Ground-state phase diagram of the 4-state Potts model on the centred rectangular lattice

The infinite centred rectangular lattice consists of the integer points (x, y) with x + y even, with metric R² = x² + 2y². Each site has one of 4 colours s, and H = Σ J δ(sᵢ, sⱼ), counting each pair once, with couplings labelled by symmetry class.

class | R² | example | pairs per site
1 | 3 | (0,0) to (1,1) | 2
4 | 11 | (0,0) to (3,1) | 2
5 | 12 | (0,0) to (2,2) | 2

Bound the ground-state energy per site, E₀, for all real J₁, J₄ and J₅.

With spatial averages P = ⟨δ(sᵢ, sⱼ)⟩, the energy per site is E = 2J₁P₁ + 2J₄P₄ + 2J₅P₅. An inequality that holds in every state of a small cluster can be averaged over all the cluster's symmetry images. That makes it a linear constraint on these moments in any configuration, periodic or not. Below, a, b, c, … are the values on a cluster's sites, in order, and brackets give the classes of their pairs.

On the straight row a (0,0), b (1,1), c (2,2) [ab, bc in class 1; ac in 5], weights 1, −1, 1 give ⟨Σ N²⟩ = 3 − 4P₁ + 2P₅ ≥ 1, or L₁ = 1 − 2P₁ + P₅ ≥ 0. Here N is the total weight of the sites of one colour, and 4 integers with a given sum have the least Σ N² when as equal as possible.
On the triangle a (1,−1), b (0,0), c (3,1) [ab in 1; bc in 4; ac in 5], weights 1, −1, 1 give ⟨Σ N²⟩ = 3 − 2P₁ − 2P₄ + 2P₅ ≥ 1, or L₂ = 1 − P₁ − P₄ + P₅ ≥ 0.
On the sites of L₂, weights −1, 1, 1 give ⟨Σ N²⟩ = 3 − 2P₁ + 2P₄ − 2P₅ ≥ 1, or L₃ = 1 − P₁ + P₄ − P₅ ≥ 0.
On the sites of L₂, weights 1, 1, −1 give ⟨Σ N²⟩ = 3 + 2P₁ − 2P₄ − 2P₅ ≥ 1, or L₄ = 1 + P₁ − P₄ − P₅ ≥ 0.

These, with the obvious P₁ ≥ 0, P₄ ≥ 0 and P₅ ≥ 0, enclose a polytope with 7 vertices. As E is linear, its least value at a vertex bounds E₀ from below.

vertex | k with Lₖ = 0 | P₁ | P₄ | P₅ | E
I | 1, 2, 3, 4 | 1 | 1 | 1 | 2J₁ + 2J₄ + 2J₅
II | 3, 4 | 0 | 0 | 1 | 2J₅
III | 2, 4 | 0 | 1 | 0 | 2J₄
IV | – | 0 | 0 | 0 | 0
V | 1, 2 | 1/2 | 1/2 | 0 | J₁ + J₄
VI | 1, 3 | 2/3 | 0 | 1/3 | (4J₁ + 2J₅)/3
VII | 1 | 1/2 | 0 | 0 | J₁

Periodic structures realize these:
I: colour 1 everywhere.
II: colour 1 where x ≡ 0 mod 2; otherwise colour 2 (2-site cell).
III: colour 1 where x ≡ 0 mod 3; colour 2 for 2; otherwise colour 3 (3-site cell).
IV: colour 1 where y ≡ 0 mod 3; colour 2 for 2; otherwise colour 3 (3-site cell).
V: colour 1 where y ≡ 0, 1 mod 4; otherwise colour 2 (4-site cell).
VI: colour 1 where x ≡ 0, 1, 2 mod 6; otherwise colour 2 (6-site cell).
VII: colour 1 where x ≡ 0, 1 mod 6; colour 2 for 4, 5; otherwise colour 3 (6-site cell).

As all 7 are realized, the bound is always exact. A realized vertex is a ground state wherever no adjacent vertex (in brackets) is lower:
I: J₁ + J₄ ≤ 0 (II), J₁ + J₅ ≤ 0 (III), J₁ + J₄ + 2J₅ ≤ 0 (V), J₁ + 3J₄ + 2J₅ ≤ 0 (VI).
II: J₁ + J₄ ≥ 0 (I), J₄ ≥ J₅ (III), J₅ ≤ 0 (IV), J₁ ≥ J₅ (VI).
III: J₁ + J₅ ≥ 0 (I), J₅ ≥ J₄ (II), J₄ ≤ 0 (IV), J₁ ≥ J₄ (V).
IV: J₅ ≥ 0 (II), J₄ ≥ 0 (III), J₁ ≥ 0 (VII).
V: J₁ + J₄ + 2J₅ ≥ 0 (I), J₄ ≥ J₁ (III), J₄ ≤ 0 (VII).
VI: J₁ + 3J₄ + 2J₅ ≥ 0 (I), J₅ ≥ J₁ (II), J₁ + 2J₅ ≤ 0 (VII).
VII: J₁ ≤ 0 (IV), J₄ ≥ 0 (V), J₁ + 2J₅ ≥ 0 (VI).

The last table starts from the box in which each moment has its own range, and admits the Lₖ by cluster size. It counts the region's vertices and those that a structure realizes. The searches whose results were kept took under 0.01 s, with candidate clusters and inequalities already listed.

inequalities | vertices | realized | relative volume
none | 8 | 4 | 2.32
up to 3 sites | 7 | 7 | 1.00